Thermal magnetization of the spin-½ anisotropic XY ferromagnet in a field on the comb at T = 4

The infinite comb has sites A and B in each cell (x). With a bare letter meaning cell 0, the bonds of type 1 are the translates of A–A(1); those of type 2 are the translates of A–B. Each site has Pauli matrices X, Y, Z, and H is the sum of −2 XᵢXⱼ − YᵢYⱼ over bonds of type 1, −(1/2) XᵢXⱼ − (1/4) YᵢYⱼ over bonds of type 2 and −3 Zᵢ over sites. Bound ⟨Z₁⟩, where spin 1 is on A, in any equilibrium state at temperature T = 4 that has all of H's symmetries.

Bounds are rounded outwards (lower ones down, upper ones up), unless marked "about". Gaps come from the printed numbers.

In equilibrium no local operator a can lower the free energy, which gives the energy–entropy balance ⟨a†[H,a]⟩/T ≥ ⟨a†a⟩ ln(⟨a†a⟩/⟨aa†⟩). The right side is convex, and so at least its tangent (1 + t)⟨a†a⟩ − c⟨aa†⟩ whenever c ≥ eᵗ.

Number the nearby sites 2 = A(1), 3 = A(−1), 4 = B, 5 = A(2), 6 = B(1). Then [H, X₁] = 2iZ₁Y₂ + 2iZ₁Y₃ + (1/2)iZ₁Y₄ − 6iY₁ and [H, Z₁] = 4iY₁X₂ + 4iY₁X₃ − 2iX₁Y₂ − 2iX₁Y₃ + iY₁X₄ − (1/2)iX₁Y₄, and so on. Symmetry, with complex conjugation, reduces the averages needed below to m₁ = ⟨Z₁⟩, m₂ = ⟨X₁X₂⟩, m₃ = ⟨Y₁Y₂⟩, m₄ = ⟨Y₁Y₄⟩, m₅ = ⟨X₁X₄⟩, m₆ = ⟨Z₁Z₂⟩, m₇ = ⟨Z₁Y₂Y₃⟩, m₈ = ⟨Z₁Y₂Y₄⟩, m₉ = ⟨Z₁X₂X₃⟩ and m₁₀ = ⟨Z₁X₂X₄⟩. Each inequality is scaled to whole numbers.

For a lower bound:
a = X₂ + iY₂ has ⟨a†a⟩ = 2 − 2m₁, ⟨aa†⟩ = 2 + 2m₁ and ⟨a†[H,a]⟩ = −12 + 12m₁ + 8m₂ + 4m₃ + (1/2)m₄ + m₅, and with t = 0, c = 1 gives −24 + 56m₁ + 16m₂ + 8m₃ + m₄ + 2m₅ ≥ 0.
As no m exceeds 1 in size, m₁ ≥ −3/56, about −0.054.

For an upper bound:
a = X₂ − iY₂ + X₁ − iY₁ has ⟨a†a⟩ = 4 + 4m₁ + 2m₂ + 2m₃, ⟨aa†⟩ = 4 − 4m₁ + 2m₂ + 2m₃ and ⟨a†[H,a]⟩ = 24 + 12m₁ + 28m₂ + 20m₃ + m₄ + 2m₅ − 12m₆ − 4m₇ − m₈ − 8m₉ − 2m₁₀, and with t = 3/2, c = 9/2 gives 56 − 100m₁ + 44m₂ + 36m₃ + m₄ + 2m₅ − 12m₆ − 4m₇ − m₈ − 8m₉ − 2m₁₀ ≥ 0.
a = X₂ − iY₂ − X₁ + iY₁ has ⟨a†a⟩ = 4 + 4m₁ − 2m₂ − 2m₃, ⟨aa†⟩ = 4 − 4m₁ − 2m₂ − 2m₃ and ⟨a†[H,a]⟩ = 24 + 36m₁ + 4m₂ − 4m₃ + m₄ + 2m₅ + 12m₆ + 4m₇ + m₈ + 8m₉ + 2m₁₀, and with t = 2, c = 15/2 gives 96 − 132m₁ − 32m₂ − 40m₃ + m₄ + 2m₅ + 12m₆ + 4m₇ + m₈ + 8m₉ + 2m₁₀ ≥ 0.
Added with weights 1, 1, these make 152 − 232m₁ + 12m₂ − 4m₃ + 2m₄ + 4m₅ ≥ 0. As no m exceeds 1 in size, m₁ ≤ 3/4.

Imposing this for every a on k connected sites, at 12 equally spaced t up to ±2.2, with stationarity and positive density matrices on k + 1 sites, is a semidefinite program. Gaps are relative to a 14-site cluster's uncertified 0.53.
k | shapes of k sites | unknown averages | m₁ ≥ | m₁ ≤ | gap | time
1 | 2 | 8 | −0.011 | 0.719 | 138% | 0.3 s
2 | 2 | 26 | 0.378 | 0.651 | 52% | 0.3 s
3 | 2 | 134 | 0.439 | 0.618 | 34% | 4 s

At k = 3, the range is [−0.976, 0.976] without the balance inequalities, [0.438, 0.824] with only the negative t, [0.332, 0.618] with only the positive t, and [0.422, 0.628] with four t up to ±1.8. Leaving out stationarity gives [0.433, 0.622]. At other temperatures, with the t spaced to suit, it is [0.170, 0.194] at T = 16, [0.297, 0.375] at T = 8, [0.528, 0.800] at T = 2 and [0.587, 0.905] at T = 1.